Gap of a valence-bond solid of spins 5/2 and 3

An infinite chain repeats the sites A, B, C, of spins 5/2, 5/2, 3. H = Σhᵢ has P(4) + P(5) on AB, P(7/2) + P(9/2) + P(11/2) on BC and 3P(7/2) + 3P(9/2) + 3P(11/2) on CA, where P(J) projects two neighbours on total spin J. Bound the bulk gap Δ.

All bounds are rounded outwards (lower ones down, upper ones up). The percentage width comes from the printed bounds, as does the percentage after “at least”, which is rounded down.

The ground state Ω has n = 2, 3, 3 spin-½ singlets on AB, BC, CA, which caps J at 3, 5/2, 5/2, and is unique by the AKLT argument. With x = Sᵢ·Sᵢ₊₁:
AB: J = 0, 1, 2, 3, 4, 5 has x = −35/4, −31/4, −23/4, −11/4, 5/4, 25/4, so h = −(4x + 35)(4x + 31)(4x + 23)(4x + 11)(8x − 55)/29030400
BC: J = 1/2, 3/2, 5/2, 7/2, 9/2, 11/2 has x = −10, −17/2, −6, −5/2, 2, 15/2, so h = (x + 10)(2x + 17)(x + 6)(8x² − 86x + 215)/151200
CA: J = 1/2, 3/2, 5/2, 7/2, 9/2, 11/2 has x = −10, −17/2, −6, −5/2, 2, 15/2, so h = (x + 10)(2x + 17)(x + 6)(8x² − 86x + 215)/50400

Upper bounds. The single mode ΣuᵢSᵢᶻΩ is orthogonal to Ω. Sᵢᶻ raises a bond's total spin J by at most 1, so the bond costs K|uᵢ − uᵢ₊₁|², with K the product of the top J's probability, the mean squared matrix element and the first penalty. Correlations are ⟨SᵢᶻSⱼᶻ⟩ = (Sᵢ+1)(Sⱼ+1)/3 times −n/(n+2) for each bond between.
bond | J: probability | squared element | K | −n/(n+2)
AB | 0: 1/8, 1: 63/200, 2: 7/20, 3: 21/100 | 3 → 4: 20/21 | 1/5 | −1/2
BC | 1/2: 1/3, 3/2: 32/75, 5/2: 6/25 | 5/2 → 7/2: 10/7 | 12/35 | −3/5
CA | 1/2: 1/3, 3/2: 32/75, 5/2: 6/25 | 5/2 → 7/2: 10/7 | 36/35 | −3/5
For uᵢ = (−1)ⁱ a cell has energy 44/7 and squared norm 5512/123, so Δ ≤ 1353/9646. Multiplying uᵢ by 1, 3, 0 on A, B, C changes these to 256/35 and 8953/123, so Δ ≤ 0.101. Optimizing a plane wave that alters Ω's matrix-product tensors on 1, 2 sites (29, 164 parameters, 0.08 s) gives Δ ≤ 0.101, 0.0713 at a phase per cell of π. On 1 site, waves with Sᶻ = 0, 1, 2 give 0.101, 0.101, 0.341.

On three sites the penalized spins of the two bonds overlap by 6j symbols. The lowest sectors of h₁ + h₂ with several states in which both bonds can be penalized:
sites | total spin | bond spins | overlaps | least nonzero level
ABC | 2 | 4,5 × 7/2,9/2 | [[13√2/42,√22/42], [√33/63,√3/126]] | 57624E⁴ − 230496E³ + 333494E² − 205996E + 45375 = 0, E = 0.5390
ABC | 3 | 4,5 × 7/2,9/2,11/2 | [[4√11/21,19√55/462,√66/154], [2√66/63,5√330/1386,√11/462]] | 0.2496
ABC | 4 | 4,5 × 7/2,9/2,11/2 | [[4/7,25√11/154,√6006/462], [2√26/21,5√286/462,1/√924]] | 0.06062
ABC | 5 | 4,5 × 7/2,9/2,11/2 | [[√26/42,25√154/462,√66/22], [√39/9,5√231/198,1/√99]] | (E − 1)(E − 2)(1764E² − 3528E + 1339) = 0, E = (42 − 5√17)/42
BCA | 1 | 7/2 × 7/2 | [[2/7]] | 49E² − 196E + 135 = 0, E = (14 − √61)/7
BCA | 2 | 7/2,9/2 × 7/2,9/2 | [[38/63,4√11/63], [4√11/63,5/126]] | 9604E⁴ − 76832E³ + 198205E² − 178164E + 47223 = 0, E = 0.4639
BCA | 3 | 7/2,9/2,11/2 × 7/2,9/2,11/2 | [[37/63,2√5/9,√6/21], [2√5/9,239/1386,√30/231], [√6/21,√30/231,1/462]] | 0.1019
BCA | 4 | 7/2,9/2,11/2 × 7/2,9/2,11/2 | [[1/21,46√11/231,√6006/231], [46√11/231,191/462,√546/231], [√6006/231,√546/231,1/66]] | 0.6313
CAB | 2 | 7/2,9/2 × 4,5 | [[13√2/42,√33/63], [√22/42,√3/126]] | 19208E⁴ − 153664E³ + 410326E² − 411992E + 136125 = 0, E = 0.7203
CAB | 3 | 7/2,9/2,11/2 × 4,5 | [[4√11/21,2√66/63], [19√55/462,5√330/1386], [√66/154,√11/462]] | 0.3600
CAB | 4 | 7/2,9/2,11/2 × 4,5 | [[4/7,2√26/21], [25√11/154,5√286/462], [√6006/462,1/√924]] | (E − 3)(38416E⁴ − 307328E³ + 739704E² − 500192E + 39325) = 0, E = 0.09021
CAB | 5 | 7/2,9/2,11/2 × 4,5 | [[√26/42,√39/9], [25√154/462,5√231/198], [√66/22,1/√99]] | (E − 3)(E − 4)(588E² − 2352E + 1339) = 0, E = (84 − √3039)/42
Over all sectors, listed or not, the nonzero levels are at least 0.0606 on ABC; 0.1019 on BCA; 0.0902 on CAB. As H² ≥ Σ(hᵢ + hᵢ₊₁)² − Σhᵢ², and h² is at most its largest weight times h, H² ≥ γH holds with γ, set by CA, equal to 0.1019 + 0.0902 − 3, which is not positive.

Lower bounds. Let εₘ be the least nonzero level of m consecutive terms with open ends. Terms more than 1 apart commute, so their products are ≥ 0, and ‖h‖ ≤ 3. Squaring the block and adding its translates, as Knabe did, then gives Δ ≥ (mεₘ − 3)/(m − 1), which no length below makes positive. More flexibly, a semidefinite program makes Σᵢⱼhᵢhⱼ/(m − |i − j|) − γΣhᵢ/m + Y⊗1 − 1⊗Y ≥ 0 on the block, where Y acts on the excited states of m − 1 terms, within each total spin. Over all translates Y cancels and only distant products are missing, so H² ≥ γH and Δ ≥ γ.
m | largest matrix | εₘ ≥ | its total spin and sites | unknowns in Y | γ | seconds
2 | 6 | 0.0606 | 4, ABC | 8 | fails (≈ −1.2) | 0.09
3 | 28 | 0.0681 | 2, CABC | 195 | fails (≈ −0.13) | 0.5
4 | 141 | 0.0721 | 4, ABCAB | 5154 | 0.0377 | 33

What mattered at m = 4. Each version of that inequality is limited by a worst block state (uncertified), whose products at distance 0, 1, … add up to about the best γ, in units of its energy. With Y = 0 it has 10, 37, 42, 11% of its energy on successive terms, whereas Y forces equal shares, on average over where the block starts.
version | % of its energy in the leading parts of h | products by distance | γ
Y = 0 | BC(7/2): 33, AB(4): 30, CA(7/2): 16, BC(9/2): 9, the rest: 12 | 1.414, −1.889, 0.184, 0.002 | none
no products beyond distance 1 | AB(4): 27, BC(7/2): 27, CA(7/2): 18, BC(9/2): 11, the rest: 17 | 1.516, −1.893 | none
full | BC(7/2): 36, AB(4): 34, CA(7/2): 14, BC(9/2): 7, the rest: 9 | 1.3513, −1.5239, 0.2015, 0.0089 | 0.0377

So 0.0377 ≤ Δ ≤ 0.0713, a width of 47% of the upper bound. The bound from the best explicit u above is too high by at least 41%.